Quantum Max Cut on a graph with 10 vertices and 14 edges

On 10 qubits, hᵢⱼ = (1 − SWAPᵢⱼ)/2 projects on a singlet. Bound the top eigenvalue λ of Σ hᵢⱼ over the 14 edges 1–2, 1–9, 2–3, 2–7, 2–9, 3–4, 4–5, 5–6, 6–7, 6–10, 7–8, 8–9, 8–10, 9–10.

Bounds are rounded outwards (lower ones down, upper ones up). Percentages come from the printed bounds, and the share of λ that the matching achieves is rounded down.

Any state's score bounds λ from below. A maximum cut, {1,3,5,7,9,10} | {2,4,6,8}, misses 1–9, 9–10, and scores 12/2 as a product state. Singlets on the matching 1–9, 2–3, 4–5, 6–10, 7–8 leave 1/4 on the other edges, and score 5 + 9/4 = 7.25.

From above, a star of d edges has Σh ≤ (d+1)/2, so the positive parts of 2⟨h⟩ − 1 form a fractional matching. Its dual, yᵢ + yⱼ ≥ 1 with y = 1/2 on every vertex, gives λ ≤ (14 + 5)/2 = 9.5.

Squares of Hermitian operators are nonnegative, and expand by h² = h and {hᵢⱼ, hᵢₖ} = (hᵢⱼ + hᵢₖ − hⱼₖ)/2.
  (3 − 2(h₂,₃ + h₂,₇))² = 9 − 6(h₂,₃ + h₂,₇) − 2h₃,₇, weight 15
  (4 − 3h₂,₃ − 2h₃,₄)² = 16 − 12h₂,₃ − 9h₃,₄ − 3h₂,₄, weight 17
  (4 − 2h₃,₄ − 3h₄,₅)² = 16 − 9h₃,₄ − 12h₄,₅ − 3h₃,₅, weight 15
  (7 − 5h₄,₅ − 4h₅,₆)² = 49 − 35h₄,₅ − 30h₅,₆ − 10h₄,₆, weight 3
  (7 − 3h₅,₆ − 2h₆,₇ − 5h₆,₁₀)² = 49 − 22.5h₅,₆ − 16h₆,₇ − 32.5h₆,₁₀ − 3h₅,₇ − 7.5h₅,₁₀ − 5h₇,₁₀, weight 9
  (7 − 3h₂,₇ − 2h₆,₇ − 5h₇,₈)² = 49 − 22.5h₂,₇ − 16h₆,₇ − 32.5h₇,₈ − 3h₂,₆ − 7.5h₂,₈ − 5h₆,₈, weight 9
  (3 − 2(h₁,₂ + h₁,₉ + h₂,₉))² = 9 − 6(h₁,₂ + h₁,₉ + h₂,₉), weight 49
  (3 − 2(h₈,₉ + h₈,₁₀ + h₉,₁₀))² = 9 − 6(h₈,₉ + h₈,₁₀ + h₉,₁₀), weight 49
The weighted sum is ≥ 0, with constant 15×9 + 17×16 + 15×16 + 3×49 + 9×49 + 9×49 + 49×9 + 49×9 = 2558. Dropping non-edges, each coefficient of −h should reach 294:
  1–2: 49×6 = 294
  1–9: 49×6 = 294
  2–3: 15×6 + 17×12 = 294
  2–7: 15×6 + 9×22.5 = 292.5, short by 1.5
  2–9: 49×6 = 294
  3–4: 17×9 + 15×9 = 288, short by 6
  4–5: 15×12 + 3×35 = 285, short by 9
  5–6: 3×30 + 9×22.5 = 292.5, short by 1.5
  6–7: 2×9×16 = 288, short by 6
  6–10: 9×32.5 = 292.5, short by 1.5
  7–8: 9×32.5 = 292.5, short by 1.5
  8–9: 49×6 = 294
  8–10: 49×6 = 294
  9–10: 49×6 = 294
Since h ≤ 1, λ ≤ (2558 + 27)/294 < 8.7926.

Diagonalization certifies 8.24905 ≤ λ ≤ 8.24906. Measured from the lower end, the stars are 15% off and these squares 6.6%. At level k of a hierarchy, a semidefinite program finds the best sum of squares of degree-k polynomials in Paulis or swaps:
  Pauli level 1 (45 moments): λ ≤ 11.6302, 41% off
  swap level 1 (675 moments, 0.2 s): λ ≤ 8.3962, 1.8% off
  Pauli level 2 (675 moments, 0.4 s): λ ≤ 8.2781, 0.35% off
  swap level 1 plus products of two edges (2039 moments, 4 s): λ ≤ 8.24906, <0.001% off

Uncertified ⟨h⟩ at swap level 1 (in brackets, the top eigenstate): 0.37 (0.30) on 1–2, 0.86 (0.96) on 1–9, 0.76 (0.78) on 2–3, 0.62 (0.59) on 2–7, 0.27 (0.22) on 2–9, 0.67 (0.65) on 3–4, 0.76 (0.78) on 4–5, 0.65 (0.61) on 5–6, 0.56 (0.61) on 6–7, 0.71 (0.68) on 6–10, 0.74 (0.71) on 7–8, 0.37 (0.26) on 8–9, 0.62 (0.72) on 8–10, 0.44 (0.38) on 9–10. The relaxation puts 12.037 on the 36 pairs within {2…10}, where a total spin ≥ 1/2 allows (9 − 1)(9 + 3)/8 = 12. That constraint alone gives 8.3948, closing 1% of the gap.

Total spin 5 scores 0. For each lower total spin S, the top eigenvalue, and its bound from swap level 1 with ⟨hS²⟩ = S(S+1)⟨h⟩ imposed:
  S = 4, irrep [9,1], dimension 10 − 1 = 9: 2.898; bound 2.902
  S = 3, irrep [8,2], dimension 45 − 10 = 35: 5.135; bound 5.312
  S = 2, irrep [7,3], dimension 120 − 45 = 75: 6.814; bound 7.060
  S = 1, irrep [6,4], dimension 210 − 120 = 90: 7.878; bound 8.123
  S = 0, irrep [5,5], dimension 252 − 210 = 42: 8.249; bound 8.361
Only S = 0 has a bound reaching λ.

By the printed squares alone, the matching achieves 7.25/8.7926 ≥ 82.4% of λ.